Sums of squares for the gap of a 5-state chain with a matrix-product ground state

On an infinite chain with the states |0⟩, |1⟩, |2⟩, |3⟩, |4⟩, Ω has amplitudes ⋯A(s₁)A(s₂)⋯, where
A(0) = [[0,0,1], [−1,0,0], [0,−1,0]]
A(1) = [[0,1,0], [0,0,−1], [−1,0,0]]
A(2) = [[0,1,0], [0,0,−1], [1,0,0]]
A(3) = [[0,1,0], [0,0,1], [1,0,0]]
A(4) = [[1,0,0], [0,1,0], [0,0,−1]]
In H = Σhᵢ, each h projects 2 adjacent sites on the kernel of their density matrix in Ω. Bound the bulk gap Δ.

All bounds are rounded outwards (lower ones down, upper ones up). The percentage width comes from the printed bounds.

The entries of A(s₁)A(s₂) give the 2-site states that occur in Ω:
(1,1): −|01⟩ + |02⟩ + |03⟩ − |10⟩ − |20⟩ − |30⟩ + |44⟩
(1,2): −|00⟩ + |14⟩ + |24⟩ + |34⟩ + |41⟩ + |42⟩ + |43⟩
(1,3): −|04⟩ − |11⟩ − |12⟩ + |13⟩ − |21⟩ − |22⟩ + |23⟩ − |31⟩ − |32⟩ + |33⟩ + |40⟩
(2,1): −|04⟩ + |11⟩ − |12⟩ − |13⟩ + |21⟩ − |22⟩ − |23⟩ − |31⟩ + |32⟩ + |33⟩ − |40⟩
(2,2): −|01⟩ − |02⟩ − |03⟩ + |10⟩ + |20⟩ − |30⟩ + |44⟩
(2,3): −|00⟩ + |14⟩ + |24⟩ − |34⟩ − |41⟩ − |42⟩ + |43⟩
(3,1): |00⟩ − |14⟩ + |24⟩ + |34⟩ + |41⟩ − |42⟩ − |43⟩
(3,2): −|04⟩ − |11⟩ − |12⟩ − |13⟩ + |21⟩ + |22⟩ + |23⟩ + |31⟩ + |32⟩ + |33⟩ + |40⟩
(3,3): |01⟩ + |02⟩ − |03⟩ − |10⟩ + |20⟩ + |30⟩ + |44⟩
They span 9 of 25 dimensions. Products of length 2 span all 3×3 matrices and 3 sites have exactly 9 zero-energy states. So on any longer stretch those differ only by their end indices, and Ω is the infinite chain's only one. The range of h, split into the parts P that it does not mix, is the orthogonal complement, spanned by these orthogonal vectors (squared norms in brackets):
P₁: φ₁ = |00⟩ + |14⟩ (2); φ₂ = |34⟩ − |41⟩ (2); φ₃ = |00⟩ − |14⟩ + 2|43⟩ (6); φ₄ = 2|00⟩ − 2|14⟩ + 6|24⟩ − 3|34⟩ − 3|41⟩ + 6|42⟩ − 2|43⟩ (102)
P₂: φ₅ = |01⟩ − |30⟩ (2); φ₆ = |02⟩ + |10⟩ (2); φ₇ = |03⟩ + |20⟩ (2); φ₈ = |01⟩ − |02⟩ + |03⟩ + |10⟩ − |20⟩ + |30⟩ + 2|44⟩ (10)
P₃: φ₉ = |04⟩ − |12⟩ (2); φ₁₀ = |11⟩ + |23⟩ (2); φ₁₁ = |13⟩ + |21⟩ (2); φ₁₂ = |22⟩ − |31⟩ (2); φ₁₃ = |04⟩ + |12⟩ + 2|33⟩ (6); φ₁₄ = |11⟩ − |23⟩ + 2|40⟩ (6); φ₁₅ = |13⟩ − |21⟩ + 2|32⟩ (6); φ₁₆ = 2|04⟩ − 2|11⟩ + 2|12⟩ − 2|13⟩ + 2|21⟩ − 3|22⟩ + 2|23⟩ − 3|31⟩ + 2|32⟩ − 2|33⟩ + 2|40⟩ (54)

The transfer map E(X) = ΣA(s)XA(s)ᵀ is [[1,3,1], [1,1,3], [3,1,1]] on X₁₁,X₂₂,X₃₃ and [[1,−1,−1], [1,−1,1], [1,−1,−1]] on X₁₂,X₂₃,X₃₁ (likewise transposed). From x²(x − 5)(x² + 2x + 4)(x² + x + 2)² = 0 its top eigenvalue is λ = 5, with left eigenvector L = diag(1, 1, 1) and right R = diag(1, 1, 1). The next in modulus is 2.00e^(±0.67πi), so the correlation length is 1.09.

Upper bound. Superpose, with phases zˣ = e^(ikx), the states in which site x has B in place of A, where B(0) = e₁₃ − e₃₂, B(1) = 2e₁₂, B(2) = 2e₁₂, B(3) = 2e₁₂, B(4) = e₁₁ + e₂₂ in matrix units eᵢⱼ. A term of H feels only the copies with B under it, and each φ with N ≠ 0 contributes:
φ | N = ⟨φ|BA + zAB⟩ | tr(N†LNR)/‖φ‖²
φ₁ | e₁₂ − ze₂₃ + (1−z)e₃₁ | 2 − cos k
φ₂ | (1−z)e₁₂ + e₂₃ + ze₃₁ | 2 − cos k
φ₃ | (−1+2z)e₁₂ + (2−z)e₂₃ + (1+z)e₃₁ | 2 − cos k
φ₄ | (1+z)e₁₂ + (−5−2z)e₂₃ + (2+5z)e₃₁ | 10/17 + (7/17) cos k
φ₅ | e₁₁ − ze₂₂ + (1−z)e₃₃ | 2 − cos k
φ₆ | −e₁₁ − ze₂₂ + (1−z)e₃₃ | 2 − cos k
φ₇ | −e₁₁ − ze₂₂ + (−1+z)e₃₃ | 2 − cos k
φ₈ | (−1+2z)e₁₁ + (2−z)e₂₂ + (−1−z)e₃₃ | 6/5 − (3/5) cos k
φ₉ | e₁₃ − ze₂₁ + (−1+z)e₃₂ | 2 − cos k
φ₁₃ | e₁₃ − ze₂₁ + (−1+z)e₃₂ | 2/3 − (1/3) cos k
φ₁₄ | (−2+2z)e₁₃ − 2e₂₁ − 2ze₃₂ | 8/3 − (4/3) cos k
φ₁₆ | 2ze₁₃ + (−2−2z)e₂₁ − 2e₃₂ | 8/27 + (4/27) cos k
The sum 44564/2295 − (19982/2295) cos k, over λ²tr(LR) = 75, is the energy per site: 0.3169 at k = 2π/3. Less their component 2/3 along Ω, copies 0,1,2,3 sites apart overlap by 28/45, −49/225, −98/1125, 392/5625, and the Fourier sum of all overlaps is the squared norm per site, 385/351. So Δ ≤ 0.289. The single mode Σₓe^(ikx)(Oₓ − ⟨O⟩)Ω with O = |4⟩⟨1| and k = π gives 0.856. Optimizing B on 1, 2, 3 sites (36, 180, 900 parameters, 5 s) gives Δ ≤ 0.246, 0.221, 0.218 at k = 2π/3.

Lower bounds. Let εₘ be the least nonzero level of m consecutive terms with open ends. Terms more than 1 apart commute, so their products are ≥ 0, and ‖h‖ ≤ 1. Squaring the block and adding its translates, as Knabe did, then gives Δ ≥ (mεₘ − 1)/(m − 1), which no length below makes positive. More flexibly, a semidefinite program makes Σᵢⱼhᵢhⱼ/(m − |i − j|) − γΣhᵢ/m + Y⊗1 − 1⊗Y ≥ 0 on the block, where Y acts on the excited states of m − 1 terms, within each class of strings that they connect. Over all translates Y cancels and only distant products are missing, so H² ≥ γH and Δ ≥ γ.
m | largest matrix | εₘ ≥ | unknowns in Y | γ | seconds
2 | 47 | 0.0813 | 56 | fails (≈ −0.32) | 0.07
3 | 219 | 0.1730 | 2322 | 0.146 | 5

What mattered at m = 3. Each version of that inequality is limited by a worst block state (uncertified), whose products at distance 0, 1, … add up to about the best γ, in units of its energy. With Y = 0 it has 24, 52, 24% of its energy on successive terms, whereas Y forces equal shares.
version | % of its energy in the leading parts of h | products by distance | γ
Y = 0 | P₃: 49, P₂: 31, P₁: 20 | 1.000, −1.243, 0.045 | none
no products beyond distance 1 | P₃: 52, P₂: 25, P₁: 23 | 1.000, −1.095 | none
full | P₃: 46, P₂: 30, P₁: 24 | 1.000, −0.920, 0.067 | 0.146
The best trial state puts 30, 38, 32% of its energy in P₁, P₂, P₃.

So 0.146 ≤ Δ ≤ 0.218, a width of 33% of the upper bound. A ring of 6 sites has gap 0.215 (uncertified).